Two-dimensional H in a strip of width 5 and in an electric field of 0.15, odd in x: bounding the mean inverse radius from both sides by a moment bootstrap

An electron moves in the xz plane at distance r from a nucleus of charge 1 fixed at the origin. An electric field of 0.15 is parallel to z. A hard wall confines it to −2.5 ≤ z ≤ 2.5. E is the lowest level that is odd in x. In atomic units
  H = −∇²/2 + V, with V = 3z/20 − 1/r.
Take it as known from a trial state that E ≤ −0.151429. The trial state's other means are not bounds, however. The task is to bound the mean inverse radius in the exact state, without a basis set.

The configurations are |z| ≤ r with −2.5 ≤ z ≤ 2.5. The lowest state is unique and has no nodes beyond those that its symmetry forces, so it is χ times a function of r and z, where χ = x. As ∇²χ = 0, ∇²(χf) = χΔf, where Δf = ∇²f + 2∇χ·∇f/χ. Then
  |∇r|² = 1, |∇z|² = 1, ∇r·∇z = z/r, Δr = 3/r, Δz = 0.
The quantity to bound is the mean of O = 1/r. In the trial state, which comes from a large variational calculation, this mean is about 0.543 (computed).

Let ψ be the lowest state, ⟨X⟩ the mean of X with weight |ψ|², and g = ∇ ln(ψ/χ). For any function f, ⟨f(H − E)⟩ = 0, which after integrating by parts reads
  ⟨f|g|²/2 + f(V − E) − Δf/4⟩ = 0.
For any vector field Y, integrating by parts gives
  ⟨Y·g + div Y/2⟩ = 0,
where div includes the weight |χ|², so that div(h∇v) = ∇h·∇v + hΔv. Here Y and ∇f must stay bounded near the charges, have no jumps, and grow at most like a power, so that no boundary term is left. The bootstrap keeps a few of these identities, forgets that they come from a wave function, and allows any probability distribution of the configuration and of g that satisfies them. The bound is the most extreme mean of any allowed distribution. An identity that this distribution already satisfies can't improve it alone. One that it violates may not either, if other distributions tie with it. To prove a bound, add the identities with multipliers, so that f and Y become sums. Completing the square in g gives
  ⟨f(V − E) − Δf/4 + div Y/2 − |Y|²/(2f)⟩ ≤ 0, provided that f ≥ 0.
As f ≥ 0, this stays true with E raised to −0.151429. Call the function in these brackets U. Then if O + U ≥ C everywhere, ⟨O⟩ ≥ C, and if O − U ≤ C everywhere, ⟨O⟩ ≤ C. “Proved” means that this was verified rigorously for all configurations by Bernstein subdivision. Proved bounds are rounded outwards. Limits are for ε → 0⁺, and a vanishing probability can still add to a mean that is large there. The distributions are rounded, so they meet even the kept identities only to within about 3% of their terms.

Each round scans a list of 26 simple identities (27 for the upper bound) for single additions, taking each f with its matching Y. It also looks for groups, by adding all the identities up to some degree and, if they gain, dropping the least useful in turn. It sets aside additions that gain too little, are numerically doubtful, or would bring more than 6 new identities or 14 in all. Of the rest it keeps the one with the largest estimate of ln(old gap/new gap)/(n + 1), even if another has a better bound. Here n is the number of identities added, and the gap is to the trial state's mean of O. Any other additions shown are picked afterwards, and only if their bounds are worse and don't nearly tie.

First the lower bound. Start with (1) and (2):
  (1) f = 1: ⟨|g|²⟩/2 + 3⟨z⟩/20 − ⟨1/r⟩ − E = 0.
  (2) Y = ∇r: ⟨∇r·g⟩ + 3⟨1/r⟩/2 = 0.
These alone give nothing beyond the range of O itself (computed).

Round 1. Some of the candidate identities:
  (3) Y = z∇z: ⟨z∇z·g⟩ + 1/2 = 0.
  (4) f = z³: ⟨z³|g|²⟩/2 − 3⟨z⟩/2 − ⟨z³/r⟩ + 3⟨z⁴⟩/20 − E⟨z³⟩ = 0.
  (5) Y = z³∇r: ⟨z³∇r·g⟩ + 3⟨z³/r⟩ = 0.
  (6) Y = ∇z: ⟨∇z·g⟩ = 0.
  (7) f = r: ⟨r|g|²⟩/2 − 3⟨1/r⟩/4 − 1 + 3⟨rz⟩/20 − E⟨r⟩ = 0.
  (8) Y = r∇r: ⟨r∇r·g⟩ + 2 = 0.
Adding identities to those kept so far would give (computed):
  (3): no gain (meaning under about 1% of what is left to gain)
  (4) and (5): ⟨O⟩ ≥ 0.10
  (6): no gain
  (7) and (8): no gain
Keep (4) and (5). Leaving one of them out would give, for example (computed):
  (5) alone: no gain
  (4) alone: ⟨O⟩ ≥ 0.09
With f = 1.41 + 0.09z³ and Y = (0.3 + 0.02z³)∇r, ⟨O⟩ ≥ 0.09 is proved.

Round 2. Some of the candidate identities:
  (9) Y = z∇r: ⟨z∇r·g⟩ + 2⟨z/r⟩ = 0.
Adding identities to those kept so far would give (computed):
  (6): no gain
  (3): ⟨O⟩ ≥ 0.12
  (3) and (6): ⟨O⟩ ≥ 0.20
  (9): ⟨O⟩ ≥ 0.11
Keep (3) and (6). With f = 1.76 + 0.1z³ and Y = (0.6 + 0.04z³)∇r + (0.43 + 0.3z)∇z, ⟨O⟩ ≥ 0.19 is proved.
One more round was tried, but did not end in a better proved bound.

Now the upper bound. Start with (1) and (2).
With f = 0.65 and Y = 1.1∇r, ⟨O⟩ ≤ 1.08 is proved.

Round 1. Some of the candidate identities:
  (10) f = z: ⟨z|g|²⟩/2 + 3⟨z²⟩/20 − ⟨z/r⟩ − E⟨z⟩ = 0.
  (11) Y = z²∇z: ⟨z²∇z·g⟩ + ⟨z⟩ = 0.
Adding identities to those kept so far would give (computed):
  (6), (9) and (10): ⟨O⟩ ≤ 0.75
  (6): no gain
  (11): no gain
Keep (6), (9) and (10). Leaving one of them out would give, for example (computed):
  (9) and (10) alone: ⟨O⟩ ≤ 0.95
  (6) and (10) alone: ⟨O⟩ ≤ 0.94
  (6) and (9) alone: ⟨O⟩ ≤ 0.83
With f = 1.24 + 0.14z and Y = (1.5 + 0.24z)∇r + 0.3∇z, ⟨O⟩ ≤ 0.77 is proved.
One more round was tried, but did not end in a better proved bound.

Together, 0.19 ≤ ⟨O⟩ ≤ 0.77.